Bazley against Temple for masses 3/2, 1 and 200 and charges −3/4, −1 and 4

In the 3D continuum (ħ = 1), three particles with masses 3/2, 1 and 200 and charges −3/4, −1 and 4 have
H = p₁²/3 + p₂²/2 + p₃²/400 + 3/(4r₁₂) − 3/r₁₃ − 4/r₂₃.
E is the bottom of the spectrum at zero total momentum.

Final and intermediate bounds are rounded outwards (lower ones down, upper ones up), with the masses around a fixed centre rounded up. Gaps come from the printed bounds.

1. Bazley's projection. Since p₃² = (p₁ + p₂)² = p₁²/10 − p₂²/9 + (10/9)(0.9p₁ + p₂)², the kinetic energy is at least that of masses 1.50 and 1.01 around a fixed centre. Without 3/(4r₁₂) the ground state is exp(−9r₁₃/2 − 4.04r₂₃), at −27/4 − 8.08 = −14.83, and the next level is 81/16 higher. That alone gives E ≥ −14.83. The bare ground state has ⟨r₁₂⟩ = 3/9 + 3/8.08 − (3·(9/2)² + 7·(9/2)·4.04 + 3·4.04²)/(2·8.54³) ≤ 0.5144, so by Cauchy–Schwarz 3/(4r₁₂) is at least (3/4)/0.5144 times its projector. That lifts this one state and leaves the next level where it is.
E ≥ −14.83 + min((3/4)/0.5144, 81/16) ≥ −13.372. It also shows that H's second level is at least −9.768.

2. Unscreened exponents. For ψ = exp(−4.47r₁₃ − 3.98r₂₃),
Hψ/ψ = −14.67005325 + 0.00235/r₁₃ − 0.0001/r₂₃ + 3/(4r₁₂) − 0.088953·cos θ, with θ the angle at 3.
1/r₁₃ has mean and standard deviation 4.47, and 1/r₂₃ has 3.98; cos θ has mean 0 and variance 1/3. These are independent. Particle 2's cloud has the potential 1/r − (3.98 + 1/r)e^(−7.96r), and ⟨1/r₁₂²⟩ = ∫k dk/((1 + k²/79.9236)(1 + k²/63.3616))².
⟨1/r₁₂⟩ = 4.47·3.98·(4.47² + 3·4.47·3.98 + 3.98²)/8.45³ ≈ 2.62998
⟨1/r₁₂²⟩ = 2·17.7906²·35.8213/4.1405² − 8·17.7906⁴·ln(4.47/3.98)/4.1405³ ≈ 11.8126, so Var(1/r₁₂) ≈ 4.8958
⟨1/(r₁₂r₁₃)⟩ = 4.47²·3.98·12.43/8.45² ≈ 13.8438, so their covariance is about 2.0878
⟨1/(r₁₂r₂₃)⟩ = 3.98²·4.47·12.92/8.45² ≈ 12.8122, so their covariance is about 2.3449
⟨cos θ/r₁₂⟩ = 17.7906²/8.45³ ≈ 0.52458
H's mean is −14.67005325 + 0.00235·4.47 − 0.0001·3.98 + (3/4)·2.62998, between −12.688 and −12.687, so E ≤ −12.687. Its variance, about (0.00235·4.47)² + (0.0001·3.98)² + 0.088953²/3 + (9/16)·4.8958 + 0.003525·2.0878 − 0.00015·2.3449 − 0.1334295·0.52458, is at most 2.694.
Temple's inequality, mean − variance/(second level − mean), gives E ≥ −12.688 − 2.694/(12.687 − 9.768) ≥ −13.611.

3. Screened exponents. For ψ = exp(−4.2r₁₃ − 3.7r₂₃),
Hψ/ψ = −12.803325 − 0.179/r₁₃ − 0.2815/r₂₃ + 3/(4r₁₂) − 0.0777·cos θ.
1/r₁₃ has mean and standard deviation 4.2, and 1/r₂₃ has 3.7.
⟨1/r₁₂⟩ = 4.2·3.7·(4.2² + 3·4.2·3.7 + 3.7²)/7.9³ ≈ 2.45689
⟨1/r₁₂²⟩ = 2·15.54²·31.33/3.95² − 8·15.54⁴·ln(4.2/3.7)/3.95³ ≈ 10.3102, so Var(1/r₁₂) ≈ 4.2739
⟨1/(r₁₂r₁₃)⟩ = 4.2²·3.7·11.6/7.9² ≈ 12.1312, so their covariance is about 1.8123
⟨1/(r₁₂r₂₃)⟩ = 3.7²·4.2·12.1/7.9² ≈ 11.1477, so their covariance is about 2.0572
⟨cos θ/r₁₂⟩ = 15.54²/7.9³ ≈ 0.48980
H's mean is −12.803325 − 0.179·4.2 − 0.2815·3.7 + (3/4)·2.45689, between −12.755 and −12.754, so E ≤ −12.754. Its variance, about (0.179·4.2)² + (0.2815·3.7)² + 0.0777²/3 + (9/16)·4.2739 − 0.2685·1.8123 − 0.42225·2.0572 − 0.11655·0.48980, is at most 2.644.
Temple's inequality gives E ≥ −12.755 − 2.644/(12.754 − 9.768) ≥ −13.641.

4. Retuned exponents, aimed at Temple's bound. For ψ = exp(−4.34r₁₃ − 3.86r₂₃),
Hψ/ψ = −20719007/1500000 − 2549/(30000r₁₃) − 0.1207/r₂₃ + 3/(4r₁₂) − 0.083762·cos θ.
1/r₁₃ has mean and standard deviation 4.34, and 1/r₂₃ has 3.86.
⟨1/r₁₂⟩ = 4.34·3.86·(4.34² + 3·4.34·3.86 + 3.86²)/8.2³ ≈ 2.551969
⟨1/r₁₂²⟩ = 2·16.7524²·33.7352/3.936² − 8·16.7524⁴·ln(4.34/3.86)/3.936³ ≈ 11.12237, so Var(1/r₁₂) ≈ 4.6098
⟨1/(r₁₂r₁₃)⟩ = 4.34²·3.86·12.06/8.2² ≈ 13.04026, so their covariance is about 1.9647
⟨1/(r₁₂r₂₃)⟩ = 3.86²·4.34·12.54/8.2² ≈ 12.05964, so their covariance is about 2.2090
⟨cos θ/r₁₂⟩ = 16.7524²/8.2³ ≈ 0.50899
H's mean is −20719007/1500000 − (2549/30000)·4.34 − 0.1207·3.86 + (3/4)·2.551969, between −12.734 and −12.733, so E ≤ −12.733. Its variance, about ((2549/30000)·4.34)² + (0.1207·3.86)² + 0.083762²/3 + (9/16)·4.6098 − 0.12745·1.9647 − 0.18105·2.2090 − 0.125643·0.50899, is at most 2.235.
Temple's inequality gives E ≥ −12.734 − 2.235/(12.733 − 9.768) ≥ −13.488.

Result: −13.372 ≤ E ≤ −12.754. Relative to the trial state's total binding, 12.754, the gaps are 16.3% (no repulsion), 4.8% (Bazley), 6.7% (Temple, unscreened exponents), 7.0% (Temple, screened exponents) and 5.8% (Temple, retuned exponents). A large basis gives −12.792 (uncertified), 0.58 above the lower bound and 0.038 below the upper. By Eckart's inequality, the ground state's weight in exp(−4.2r₁₃ − 3.7r₂₃) is at least (12.754 − 9.768)/(13.372 − 9.768) ≥ 0.82.

Second case. Three particles with masses 3/2, 1 and 200 and charges −3/2, −1 and 4 have
H = p₁²/3 + p₂²/2 + p₃²/400 + 3/(2r₁₂) − 6/r₁₃ − 4/r₂₃.

1. Bazley's projection. Since p₃² = (p₁ + p₂)² = p₁²/2 − p₂² + 2((1/2)p₁ + p₂)², the kinetic energy is at least that of masses 1.50 and 1.01 around a fixed centre. Without 3/(2r₁₂) the ground state is exp(−9r₁₃ − 4.04r₂₃), at −27 − 8.08 = −35.08, and the next level is 6.06 higher. That alone gives E ≥ −35.08. The bare ground state has ⟨r₁₂⟩ = 3/18 + 3/8.08 − (3·9² + 7·9·4.04 + 3·4.04²)/(2·13.04³) ≤ 0.4148, so by Cauchy–Schwarz 3/(2r₁₂) is at least (3/2)/0.4148 times its projector.
E ≥ −35.08 + min((3/2)/0.4148, 6.06) ≥ −31.464. It also shows that H's second level is at least −29.02.

2. Unscreened exponents. For ψ = exp(−8.93r₁₃ − 3.98r₂₃),
Hψ/ψ = −416889559/12000000 − 121/(60000r₁₃) − 0.0001/r₂₃ + 3/(2r₁₂) − 0.177707·cos θ, with θ the angle at 3.
1/r₁₃ has mean and standard deviation 8.93, and 1/r₂₃ has 3.98; cos θ has mean 0 and variance 1/3. These are independent. Particle 2's cloud has the potential 1/r − (3.98 + 1/r)e^(−7.96r), and ⟨1/r₁₂²⟩ = ∫k dk/((1 + k²/318.9796)(1 + k²/63.3616))².
⟨1/r₁₂⟩ = 8.93·3.98·(8.93² + 3·8.93·3.98 + 3.98²)/12.91³ ≈ 3.340084
⟨1/r₁₂²⟩ = 2·35.5414²·95.5853/63.9045² − 8·35.5414⁴·ln(8.93/3.98)/63.9045³ ≈ 19.60349, so Var(1/r₁₂) ≈ 8.4473
⟨1/(r₁₂r₁₃)⟩ = 8.93²·3.98·16.89/12.91² ≈ 32.16349, so their covariance is about 2.3365
⟨1/(r₁₂r₂₃)⟩ = 3.98²·8.93·21.84/12.91² ≈ 18.53607, so their covariance is about 5.2425
⟨cos θ/r₁₂⟩ = 35.5414²/12.91³ ≈ 0.58707
H's mean is −416889559/12000000 − (121/60000)·8.93 − 0.0001·3.98 + (3/2)·3.340084, between −29.750 and −29.749, so E ≤ −29.749. Its variance, about ((121/60000)·8.93)² + (0.0001·3.98)² + 0.177707²/3 + (9/4)·8.4473 − 0.00605·2.3365 − 0.0003·5.2425 − 0.533121·0.58707, is at most 18.69.
Temple's inequality, mean − variance/(second level − mean), gives E ≥ −29.750 − 18.69/(29.749 − 29.02) = −53837/972 ≥ −55.388.

3. Screened exponents. For ψ = exp(−8.8r₁₃ − 3r₂₃),
Hψ/ψ = −915883/30000 − 67/(750r₁₃) − 0.985/r₂₃ + 3/(2r₁₂) − 0.132·cos θ.
1/r₁₃ has mean and standard deviation 8.8, and 1/r₂₃ has 3.
⟨1/r₁₂⟩ = 8.8·3·(8.8² + 3·8.8·3 + 3²)/11.8³ ≈ 2.661480
⟨1/r₁₂²⟩ = 2·26.4²·86.44/68.44² − 8·26.4⁴·ln(8.8/3)/68.44³ ≈ 12.67865, so Var(1/r₁₂) ≈ 5.5952
⟨1/(r₁₂r₁₃)⟩ = 8.8²·3·14.8/11.8² ≈ 24.69359, so their covariance is about 1.2726
⟨1/(r₁₂r₂₃)⟩ = 3²·8.8·20.6/11.8² ≈ 11.71732, so their covariance is about 3.7329
⟨cos θ/r₁₂⟩ = 26.4²/11.8³ ≈ 0.42419
H's mean is −915883/30000 − (67/750)·8.8 − 0.985·3 + (3/2)·2.661480, between −30.279 and −30.278, so E ≤ −30.278. Its variance, about ((67/750)·8.8)² + (0.985·3)² + 0.132²/3 + (9/4)·5.5952 − 0.268·1.2726 − 2.955·3.7329 − 0.396·0.42419, is at most 10.41.
Temple's inequality gives E ≥ −30.279 − 10.41/(30.278 − 29.02) ≥ −38.555.

4. Retuned exponents, aimed at Temple's bound. For ψ = exp(−8.9r₁₃ − 2.8r₂₃),
Hψ/ψ = −732983/24000 − 133/(6000r₁₃) − 1.186/r₂₃ + 3/(2r₁₂) − 0.1246·cos θ.
1/r₁₃ has mean and standard deviation 8.9, and 1/r₂₃ has 2.8.
⟨1/r₁₂⟩ = 8.9·2.8·(8.9² + 3·8.9·2.8 + 2.8²)/11.7³ ≈ 2.51765
⟨1/r₁₂²⟩ = 2·24.92²·87.05/71.37² − 8·24.92⁴·ln(8.9/2.8)/71.37³ ≈ 11.4116, so Var(1/r₁₂) ≈ 5.0730
⟨1/(r₁₂r₁₃)⟩ = 8.9²·2.8·14.5/11.7² ≈ 23.4928, so their covariance is about 1.0857
⟨1/(r₁₂r₂₃)⟩ = 2.8²·8.9·20.6/11.7² ≈ 10.5003, so their covariance is about 3.4509
⟨cos θ/r₁₂⟩ = 24.92²/11.7³ ≈ 0.38774
H's mean is −732983/24000 − (133/6000)·8.9 − 1.186·2.8 + (3/2)·2.51765, between −30.283 and −30.282, so E ≤ −30.282. Its variance, about ((133/6000)·8.9)² + (1.186·2.8)² + 0.1246²/3 + (9/4)·5.0730 − 0.0665·1.0857 − 3.558·3.4509 − 0.3738·0.38774, is at most 9.991.
Temple's inequality gives E ≥ −30.283 − 9.991/(30.282 − 29.02) ≥ −38.200.

Result: −31.464 ≤ E ≤ −30.282. Relative to the trial state's total binding, 30.282, the gaps are 15.8% (no repulsion), 3.9% (Bazley), 82.9% (Temple, unscreened exponents), 27.3% (Temple, screened exponents) and 26.1% (Temple, retuned exponents). A large basis gives −30.353 (uncertified). By Eckart's inequality, the ground state's weight in exp(−8.9r₁₃ − 2.8r₂₃) is at least (30.282 − 29.02)/(31.464 − 29.02) ≥ 0.51.